Density-matrix conditions for an 11-site piece of the triangular lattice in the attractive Hubbard model

The sites, with one orbital each, lie on a triangular grid:

 1   2   3       4
   5       6   7   8
         9      10
          11

The 13 nearest-neighbour bonds are 1–2–3, 6–7–8, 1–5, 2–5, 3–6, 4–7, 4–8, 6–9, 7–10, 8–10 and 9–11. The Hamiltonian is H = −t Σ hᵢⱼ + U Σ nᵢ↑nᵢ↓, where hᵢⱼ = Σσ (c†ᵢσ cⱼσ + h.c.) hops along a bond. Here t = −1 and U = −4, so energies are in units of |t|.

We bound E₀, the lowest energy of this finite lattice model with 13 electrons and any spin, by minimizing ⟨H⟩ under conditions that every two-electron density matrix obeys. The dual solutions are verified in interval arithmetic.

Bounds are rounded outwards (lower ones down, upper ones up, after a tiny safety margin that can shift even round values). Gaps, gains and their percentages come from the printed numbers.

The one-electron levels are −2.130, −1.531, −1.326, −1 (twice), −0.213, 0, 0.692, 1.549, 2.212 and 2.747, so 13 free electrons leave an open shell, with one in the orbital at 0. The best determinant found gives E₀ ≤ −30.725 and a Lanczos vector of spin 1/2 over 152,460 determinants gives E₀ ≤ −32.372, a correlation energy of 1.647.

Averaged over spin rotations and the four permutations of the sites that preserve H, the one- and two-electron density matrices have 2023 distinct entries, which fix ⟨H⟩ and are tied by ⟨Σnᵢ⟩ = 13 and ⟨c†c(Σnᵢ − 13)⟩ = 0. Condition D asks for ⟨A†A⟩ ≥ 0 for every combination A of products cc, which gives blocks of 66 singlet and 55 triplet pairs. Alone, it lets all 78 electron pairs take the ground state of two electrons with the one-body terms divided by 12. That energy is at least −4.0197 for a singlet and −0.3051 for a triplet, so E₀ ≥ 78×(−4.0197) = −313.5366. This puts 6.70 electrons in one orbital.

Q does the same for c†c†, and G for c†c less a constant, with 121 charge and 121 spin operators. T1 and T2 ask for ⟨A†A + AA†⟩ ≥ 0 with A made of ccc or of c†cc, in which three-electron terms cancel. Here their terms lie on at most two sites or on one of the 15 connected triples. Symmetry splits the blocks further.

conditions | largest block | seconds | E₀ ≥ | gap/correlation energy
DQ | 47 | 2.9 | −153.292 | 7342%
DG | 83 | 4.8 | −33.689 | 80%
DQG | 83 | 6.7 | −33.555 | 72%
DQG + T1 | 95 | 5.8 | −33.496 | 68%
DQG + T2 terms within a bond | 83 | 5.8 | −33.540 | 71%
DQG + T2 terms on any two sites | 231 | 10 | −33.360 | 60%
DQG + T1 + T2 | 294 | 16 | −33.289 | 56%
DQG at Sᶻ = ½, without the spin average | 165 | 110 | −32.834 | 28%

The optima found violate the missing conditions by these lowest eigenvalues, for A with a unit vector of coefficients over distinct products of spin orbitals.

optimum | Q (singlet, triplet) | G (charge, spin) | T1 (spin ½, 3/2) | T2 (spin ½, 3/2)
D | −3.5, −3.5 | −22, −37 | −4.3, −4.3 | −37, −37
DQ | imposed | −3.5, −3.5 | −0.42, −0.29 | −3.5, −3.5
DG | −0.18, −0.037 | imposed | −0.091, −0.033 | −0.13, −0.087
DQG | imposed | imposed | −0.032, −0.015 | −0.041, −0.032
DQG + T1 | imposed | imposed | imposed | −0.039, −0.019

A most violated T2 operator at the DQG optimum has 2%, 55% and 43% of its weight on one, two and three sites. Of the 0.266 that T1 and T2 gain together, T1 alone brings 22% and T2 within bonds 6%. Taking one block out of DQG lowers its unrounded bound by 119.231 for G's spin block, 0.169 for D's singlets, 0.082 for G's charge block, 0.068 for Q's singlets and 0.003 for Q's triplets, and by under 0.001 for D's triplets. Some of the uncertified optimal moments compare with the symmetry-averaged trial state's as follows.

moment | DQ | DQG | all five | trial state
⟨n₁⟩ | 1.181 | 1.298 | 1.286 | 1.248
⟨n₂⟩ | 1.216 | 1.226 | 1.246 | 1.211
⟨n₃⟩ | 1.138 | 0.964 | 0.905 | 0.718
⟨n₄⟩ | 1.189 | 1.273 | 1.352 | 1.667
⟨n₆⟩ | 1.172 | 1.014 | 0.986 | 0.886
⟨n₁↑n₁↓⟩ | 3.437 | 0.548 | 0.536 | 0.500
⟨n₂↑n₂↓⟩ | 3.326 | 0.497 | 0.497 | 0.449
⟨n₃↑n₃↓⟩ | 3.567 | 0.395 | 0.360 | 0.203
⟨n₄↑n₄↓⟩ | 3.414 | 0.561 | 0.596 | 0.746
⟨n₆↑n₆↓⟩ | 3.457 | 0.402 | 0.379 | 0.261
⟨h₁₂⟩ | −0.175 | −0.987 | −0.996 | −0.918
⟨h₁₅⟩ | −0.184 | −1.086 | −1.111 | −1.219
⟨h₂₃⟩ | −0.167 | −0.766 | −0.761 | −0.977
⟨h₃₆⟩ | −0.176 | −1.064 | −1.053 | −0.994
⟨h₄₇⟩ | −0.165 | −0.781 | −0.782 | −0.742
⟨S₁·S₂⟩ | −0.014 | −0.064 | −0.068 | −0.056
⟨S₁·S₅⟩ | −0.015 | −0.073 | −0.079 | −0.086
⟨S₂·S₃⟩ | −0.013 | −0.034 | −0.042 | −0.052
⟨S₃·S₆⟩ | −0.014 | −0.063 | −0.069 | −0.047
natural occupation 6 | 1.187 | 1.476 | 1.450 | 1.783
natural occupation 7 | 1.174 | 1.326 | 1.377 | 1.017
natural occupation 8 | 1.056 | 0.414 | 0.387 | 0.235

As the electron number N varies, the first three rungs give these lower bounds.

N | best determinant | trial spin | E₀ ≤ | DQ | DG | DQG | last gap/correlation energy
9 | −22.216 | 1/2 | −23.515 | −145.281 | −24.727 | −24.698 | 91%
10 | −25.434 | 0 | −26.861 | −181.122 | −27.199 | −27.165 | 21%
11 | −26.719 | 1/2 | −28.271 | −220.001 | −29.506 | −29.412 | 74%
12 | −29.728 | 0 | −31.149 | −184.958 | −31.644 | −31.531 | 27%
13 | −30.725 | 1/2 | −32.372 | −153.292 | −33.689 | −33.555 | 72%
14 | −33.690 | 0 | −35.239 | −125.418 | −35.652 | −35.475 | 15%
15 | −34.696 | 1/2 | −36.128 | −101.525 | −37.467 | −37.157 | 72%